Casimir bounds for a Heisenberg magnet in a field on two tetrahedra that share an edge

Site i has spin sᵢ and spin vector Sᵢ (ħ = 1). Enclose the lowest eigenvalue E₀ of
  (a) H = 3S₁·S₂ + S₁·S₃ + S₁·S₄ + S₂·S₃ + S₂·S₄ + 2S₃·S₄ + S₃·S₅ + S₃·S₆ + S₄·S₅ + S₄·S₆ + 3S₅·S₆ − 4Σᵢ Sᵢᶻ, with all spins 1
  (b) H = 3S₁·S₂ + S₁·S₃ + S₁·S₄ + S₂·S₃ + S₂·S₄ + S₃·S₄ + S₃·S₅ + S₃·S₆ + S₄·S₅ + S₄·S₆ + 3S₅·S₆ − Σᵢ Sᵢᶻ, with all spins 1/2

(a) Giving each term its own lowest eigenvalue, E₀ ≥ −56. Larger blocks can do better, and the addition of angular momenta solves some of them.

If the spins of two groups of sites add up to p ≥ q, the scalar product of their spin vectors is at least −q(p + 1). Two groups of sites whose spins add up to p and q have, at total spin S, a scalar product of at least [S(S+1) − p(p+1) − q(q+1)]/2. When a block's field μ equals one of its allowed values of S, S(S+1)/2 − μS is least there. Allowing single bonds to take shares of the field, write H as the sum of the left sides in
  3[S₁·S₂ − (S₁ + S₂)ᶻ] ≥ 3[(2 − 2·2)/2 − 1] = −6
  S₁·S₃ ≥ −1·2 = −2
  S₁·S₄ − (S₁ + S₄)ᶻ ≥ (2 − 2·2)/2 − 1 = −2
  S₂·S₃ ≥ −2
  S₂·S₄ − (S₂ + S₄)ᶻ ≥ −2
  2[S₃·S₄ − (S₃ + S₄)ᶻ] ≥ 2[(2 − 2·2)/2 − 1] = −4
  S₃·S₅ − (S₃ + S₅)ᶻ ≥ −2
  S₃·S₆ − (S₃ + S₆)ᶻ ≥ −2
  S₄·S₅ ≥ −2
  S₄·S₆ ≥ −2
  3[S₅·S₆ − (S₅ + S₆)ᶻ] ≥ −6
The shared terms add up: −3 − 1 = −4 for S₁ᶻ, S₂ᶻ; −1 − 1 − 2 = −4 for S₄ᶻ; −2 − 1 − 1 = −4 for S₃ᶻ; −1 − 3 = −4 for S₅ᶻ, S₆ᶻ. So E₀ ≥ −32.

Allowing stars (a site with some of its neighbours), write H as the sum of the left sides in
  3[S₁·S₂ − (S₁ + S₂)ᶻ] ≥ −6
  (1/2)[S₂·S₃ − (S₂ + S₃)ᶻ] ≥ (1/2)[(2 − 2·2)/2 − 1] = −1
  (1/2)[S₂·S₄ − (S₂ + S₄)ᶻ] ≥ −1
  S₃·S₄ − (S₃ + S₄)ᶻ ≥ −2
  (1/2)[S₃·S₆ − (S₃ + S₆)ᶻ] ≥ −1
  (1/2)[S₄·S₆ − (S₄ + S₆)ᶻ] ≥ −1
  3[S₅·S₆ − (S₅ + S₆)ᶻ] ≥ −6
  (1/2)[S₁·(S₃ + S₄) − 2(S₁ + S₃ + S₄)ᶻ] ≥ (1/2)[(6 − 2 − 6)/2 − 4] = −5/2
  (1/2)S₃·(S₁ + S₂ + S₄ + S₅ + S₆) ≥ −(1/2)·1·6 = −3
  (1/2)S₄·(S₁ + S₂ + S₃ + S₅ + S₆) ≥ −3
  (1/2)[S₅·(S₃ + S₄) − 2(S₃ + S₄ + S₅)ᶻ] ≥ −5/2
Here −3 − (1/2)·2 = −4 for S₁ᶻ, S₅ᶻ; −3 − 1/2 − 1/2 = −4 for S₂ᶻ; 1/2 + 1/2 = 1 for S₂·S₃, S₂·S₄, S₃·S₆, S₄·S₆, S₁·S₃, S₁·S₄, S₃·S₅, S₄·S₅; −1/2 − 1 − 1/2 − (1/2)·2 − (1/2)·2 = −4 for S₃ᶻ, S₄ᶻ; 1 + 1/2 + 1/2 = 2 for S₃·S₄; −1/2 − 1/2 − 3 = −4 for S₆ᶻ. So E₀ ≥ −29.

Over all pairs of a group with total spin S, Σ Sᵢ·Sⱼ = [S(S+1) − Σ sᵢ(sᵢ+1)]/2. Allowing fully connected groups, write H as the sum of the left sides in
  2[S₁·S₂ − (S₁ + S₂)ᶻ] ≥ −4
  2[S₅·S₆ − (S₅ + S₆)ᶻ] ≥ −4
  S₁·S₂ + S₁·S₃ + S₁·S₄ + S₂·S₃ + S₂·S₄ + S₃·S₄ − 2(S₁ + S₂ + S₃ + S₄)ᶻ ≥ (6 − 4·2)/2 − 4 = −5
  S₃·S₄ + S₃·S₅ + S₃·S₆ + S₄·S₅ + S₄·S₆ + S₅·S₆ − 2(S₃ + S₄ + S₅ + S₆)ᶻ ≥ −5
Here 2 + 1 = 3 for S₁·S₂, S₅·S₆; −2 − 1·2 = −4 for S₁ᶻ, S₂ᶻ, S₅ᶻ, S₆ᶻ; 1 + 1 = 2 for S₃·S₄; −1·2 − 1·2 = −4 for S₃ᶻ, S₄ᶻ. So E₀ ≥ −18.

For an upper bound, take the state with
  the singlets S₁·S₂ = S₅·S₆ = −2
  S₃ᶻ = S₄ᶻ = 1
A bond between separate factors of the state gives ⟨Sᵢᶻ⟩⟨Sⱼᶻ⟩. This gives ⟨H⟩ = 3·(−2) + 2 + 3·(−2) − 4·2 = −18. The bounds meet, so E₀ = −18.

(b) Term by term, E₀ ≥ −57/4.

Allowing single bonds to take shares of the field, write H as the sum of the left sides in
  3S₁·S₂ ≥ −3·(1/2)·(3/2) = −9/4
  S₁·S₃ ≥ −(1/2)·(3/2) = −3/4
  S₁·S₄ − (S₁ + S₄)ᶻ ≥ (2 − 2·(3/4))/2 − 1 = −3/4
  S₂·S₃ − (S₂ + S₃)ᶻ ≥ −3/4
  S₂·S₄ ≥ −3/4
  S₃·S₄ ≥ −3/4
  S₃·S₅ ≥ −3/4
  S₃·S₆ ≥ −3/4
  S₄·S₅ ≥ −3/4
  S₄·S₆ ≥ −3/4
  2S₅·S₆ ≥ −2·(1/2)·(3/2) = −3/2
  S₅·S₆ − (S₅ + S₆)ᶻ ≥ −3/4
Here 2 + 1 = 3 for S₅·S₆. So E₀ ≥ −45/4 = −11.25.

Allowing stars, write H as the sum of the left sides in
  S₁·S₂ − (S₁ + S₂)ᶻ ≥ −3/4
  S₃·S₄ − (S₃ + S₄)ᶻ ≥ −3/4
  S₅·S₆ − (S₅ + S₆)ᶻ ≥ −3/4
  S₁·(S₂ + S₃ + S₄) ≥ −(1/2)·(5/2) = −5/4
  S₂·(S₁ + S₃ + S₄) ≥ −5/4
  S₅·(S₃ + S₄ + S₆) ≥ −5/4
  S₆·(S₃ + S₄ + S₅) ≥ −5/4
Here 1 + 1 + 1 = 3 for S₁·S₂, S₅·S₆. So E₀ ≥ −29/4 = −7.25.

Allowing fully connected groups, write H as the sum of the left sides in
  S₁·S₂ − (S₁ + S₂)ᶻ ≥ −3/4
  2S₅·S₆ ≥ −3/2
  S₁·S₂ + S₁·S₃ + S₂·S₃ ≥ (3/4 − 3·(3/4))/2 = −3/4
  S₁·S₂ + S₁·S₄ + S₂·S₄ ≥ −3/4
  S₃·S₄ + S₃·S₅ + S₃·S₆ + S₄·S₅ + S₄·S₆ + S₅·S₆ − (S₃ + S₄ + S₅ + S₆)ᶻ ≥ (2 − 4·(3/4))/2 − 1 = −3/2
Here 1 + 1 + 1 = 3 for S₁·S₂; 2 + 1 = 3 for S₅·S₆. So E₀ ≥ −21/4 = −5.25.

For an upper bound, take the state with
  the singlets S₁·S₂ = S₅·S₆ = −3/4
  S₃ᶻ = S₄ᶻ = 1/2
This gives ⟨H⟩ = 3·(−3/4) + (1/2)·(1/2) + 3·(−3/4) − 1 = −21/4 = −5.25. The bounds meet, so E₀ = −21/4 = −5.25.